Two strictly correlated electrons in a Gaussian dot with a super-Gaussian core

In the continuous plane, two electrons have a density ρ that is the sum of a part ∝ exp(−r³), holding 1, and a part ∝ exp(−r²/4), holding 1. Pairs at distance d repel with w = exp(−d/5)/d. V is the least mean repulsion of any plan, a joint distribution of the two positions with density ρ.

Bounds on the repulsion are rounded outwards (lower ones down, upper ones up). Gaps come from the printed numbers.

The distance is at most r₁ + r₂, with equality on opposite sides of the centre. Its mean is therefore at most ∫rρ ≈ 1·0.7385 + 1·1.772 ≈ 2.511, and as w is falling and convex, V ≥ w(∫rρ) ≥ 0.241. Convexity also makes it best to match small radii with large ones, since swapping partners brings two distances closer together whenever one pair has both larger radii. With N(r) the mean number within r, the optimal plan has N(r₁) = t and N(r₂) = 2 − t, for t uniform in (0, 1). The two radii meet at r = 1.00.

To bound its energy, cut t into K equal slices. Since w is convex, a pair's mean repulsion in a slice is at least w at its mean distance (Jensen), and at most the chord of w there, drawn across all distances that the positions' ranges allow (w at the least, if they are unbounded). For K = 5, with the chords from unrounded radii:
t | inner radius | outer radius | mean distance | repulsion ≥ | ≤
0 to 0.2 | 0 to 0.388 | 2.54 to ∞ | 0.257 + 3.18 | 0.146 | 0.238
0.2 to 0.4 | 0.388 to 0.560 | 1.92 to 2.54 | 0.4779 + 2.205 | 0.217 | 0.227
0.4 to 0.6 | 0.560 to 0.706 | 1.47 to 1.92 | 0.6343 + 1.681 | 0.271 | 0.279
0.6 to 0.8 | 0.706 to 0.849 | 1.19 to 1.47 | 0.777 + 1.32 | 0.313 | 0.318
0.8 to 1 | 0.849 to 1.00 | 1.00 to 1.19 | 0.924 + 1.09 | 0.331 | 0.335

Averaging over the slices, with the last upper bound standing for V in gap/V:
K | V ≥ | V ≤ | gap/V | time
1 | 0.241 | 0.816 | 224% | <0.01 s
2 | 0.252 | 0.385 | 52% | <0.01 s
5 | 0.2556 | 0.2794 | 9.3% | 0.01 s
20 | 0.25707 | 0.25937 | 0.89% | 0.03 s
100 | 0.257204 | 0.257413 | 0.081% | 0.1 s
500 | 0.2572171 | 0.2572405 | 0.0091% | 0.7 s

The dual certificate is the Kantorovich potential u, with u′(r) = w′(r + f), where f is the partner's radius, and u(∞) = 0. Then u(r₁) + u(r₂) − w(d) is greatest on the plan, where it equals 0.607, so V = ∫ρu − 0.607. Uncertified values:
r | N(r) | f | w(r + f) | u(r) | u(f)
0.086 | 0.010 | 4.29 | 0.095 | 0.604 | 0.098
0.19 | 0.049 | 3.47 | 0.131 | 0.599 | 0.139
0.33 | 0.146 | 2.78 | 0.173 | 0.588 | 0.192
0.48 | 0.300 | 2.194 | 0.219 | 0.572 | 0.254
0.6 | 0.453 | 1.784 | 0.260 | 0.555 | 0.312
0.71 | 0.605 | 1.464 | 0.298 | 0.535 | 0.369
0.81 | 0.746 | 1.256 | 0.320 | 0.514 | 0.413
0.92 | 0.896 | 1.095 | 0.332 | 0.490 | 0.449
1 | 0.996 | 1.006 | 0.334 | 0.471 | 0.470
1.3 | 1.288 | 0.786 | 0.316 | 0.403 | 0.520
1.9 | 1.594 | 0.565 | 0.248 | 0.294 | 0.560
2.8 | 1.859 | 0.324 | 0.171 | 0.189 | 0.589